A Peierls distortion of the spinless t–V model on the two-leg ladder at n = 1/2

Spinless fermions move on an infinite one-dimensional lattice with sites A, B, C and D in each cell. Each cell's bonds, with the far end's cell offset in brackets, are of two types:
  α (legs): A–C, B–D, C–A(1), D–B(1), with t = 1, V = 2
  β (rungs): A–B, C–D, with t = 0.5, V = 1
Each site has three bonds.

  H = Σ_bonds [−t T_ij + V q_i q_j],

with T_ij = c†_i c_j + h.c. and q_i = n_i − ½. There are n = 1/2 fermions per site, or 2 per cell, and e is the ground-state energy per site. A static distortion multiplies t by 1 + u on A–C and D–B(1), and by 1 − u on B–D and C–A(1), at an elastic cost Ku² per site, with |u| ≤ 1. For which K does the minimum of Φ = e(u) + Ku² provably lie at u ≠ 0, and where?

Bounds on e, Φ and |u| are rounded outwards (lower ones down, upper ones up), and the limits on K down. Gaps come from the printed numbers.

Lower bounds come from Anderson's argument. In a symmetry-averaged state equivalent terms have equal means, so one cell of H has the same mean as any cluster operator h with the same total coefficient for each type of term. That mean is at least the lowest level of h over all particle numbers. All sites are equivalent. At u ≠ 0 only the symmetries that keep the distortion count, so some types split. The coefficients are optimized on the sites A0 B0 C0 D0 A1 B1, and then on A0 B0 C0 D0 A1 B1 C1 D1 A2 B2 C2 D2 B3, in 3 s a point. Sites are named by position, so B1 is site B of cell 1. Upper bounds are from matrix-product states of bond dimension up to 56. The gap between the two is given relative to the energy 0.9347 that the undistorted trial state gains over uncorrelated sites, filled at random. These have energy 0.

At u = 0, with sites numbered from 1 as listed, the coefficients on six sites round to
  h = −4(T_13 + T_24 + T_35 + T_46)/4 − 0.07(T_12 + T_56)/2 − 0.93 T_34 + 8(q_1 q_3 + q_2 q_4 + q_3 q_5 + q_4 q_6)/4 − 0.94(q_1 q_2 + q_5 q_6)/2 + 2.94 q_3 q_4.
With 0, 1, 2, … fermions the lowest levels are about 2.50, −2.39, −4.205, −4.206, −4.205, −2.39, 2.50. The proved minimum gives e ≥ −4.2058/4 ≥ −1.0515.

At u = 0.5, the coefficients on six sites round to
  h = −3(T_13 + T_46)/2 − (T_24 + T_35)/2 − 0.18(T_12 + T_56)/2 − 0.82 T_34 + 4(q_1 q_3 + q_4 q_6)/2 + 4(q_2 q_4 + q_3 q_5)/2 − 1.16(q_1 q_2 + q_5 q_6)/2 + 3.16 q_3 q_4.
The levels are about 2.50, −2.49, −4.499, −4.498, −4.499, −2.49, 2.50. The proved minimum gives e ≥ −4.4989/4 ≥ −1.1248. A separate certificate, not shown, has less rounded coefficients, and its own minimum over all particle numbers gives −1.1246.

The table's other lower bounds, including all those on 13 sites, come from separate certificates that are not shown. Unless stated otherwise, what follows uses the better lower bound in each row.
u | lower bound, 6 sites | lower bound, 13 sites | upper bound | gap
0 | −1.0515 | −0.9558 | −0.9347 | 2.3%
0.1 | −1.0546 | −0.9607 | – | –
0.2 | −1.0637 | −0.9756 | −0.9588 | 1.8%
0.3 | −1.0788 | −0.9991 | −0.9876 | 1.2%
0.4 | −1.0992 | −1.0294 | −1.0219 | 0.80%
0.5 | −1.1246 | −1.0648 | −1.0598 | 0.53%
0.6 | −1.1543 | −1.1041 | −1.1007 | 0.36%
0.8 | −1.2240 | −1.1907 | −1.1888 | 0.20%
1 | −1.3074 | −1.2847 | – | –

The lattice distorts if some trial state has Φ below the lower bound at u = 0:
  u = 0.2: (−0.9558 + 0.9588)/0.2² proves it for K < 0.075
  u = 0.3: (−0.9558 + 0.9876)/0.3² proves it for K < 0.353
  u = 0.4: (−0.9558 + 1.0219)/0.4² proves it for K < 0.413
  u = 0.5: (−0.9558 + 1.0598)/0.5² proves it for K < 0.416
  u = 0.6: (−0.9558 + 1.1007)/0.6² proves it for K < 0.402
  u = 0.8: (−0.9558 + 1.1888)/0.8² proves it for K < 0.364
So u ≠ 0 for every K < 0.416. The bound from six sites would reach K < 0.214. If the trial energy at u = 0 were exact, the limit would be 0.602.

A symmetry reverses u, and e is concave in u since H is linear in it. So between grid points e lies above the chords of the lower bounds. At K = 0.33 the best trial state has Φ ≤ −1.1007 + 0.33 × 0.6² ≤ −0.9819.
range of u | slope of the chord | Φ is at least | verdict
0 to 0.1 | −0.049 | −0.9577 | excluded
0.1 to 0.2 | −0.149 | −0.9624 | excluded
0.2 to 0.3 | −0.235 | −0.9694 | excluded
0.3 to 0.4 | −0.303 | −0.9766 | excluded
0.4 to 0.5 | −0.354 | −0.9823 | possible
0.5 to 0.6 | −0.393 | −0.9854 | possible
0.6 to 0.8 | −0.433 | −0.9864 | possible
0.8 to 1 | −0.47 | −0.9795 | excluded
Solving for the crossings, and rounding outwards, leaves 0.48 ≤ |u| ≤ 0.78.

At K = 0.23, u = 0.8 gives Φ ≤ −1.0416, which leaves 0.77 ≤ |u| ≤ 1. At K = 0.7, u = 0 gives Φ ≤ −0.9347, which leaves |u| ≤ 0.32. At K = 2, u = 0 gives Φ ≤ −0.9347, which leaves |u| ≤ 0.13.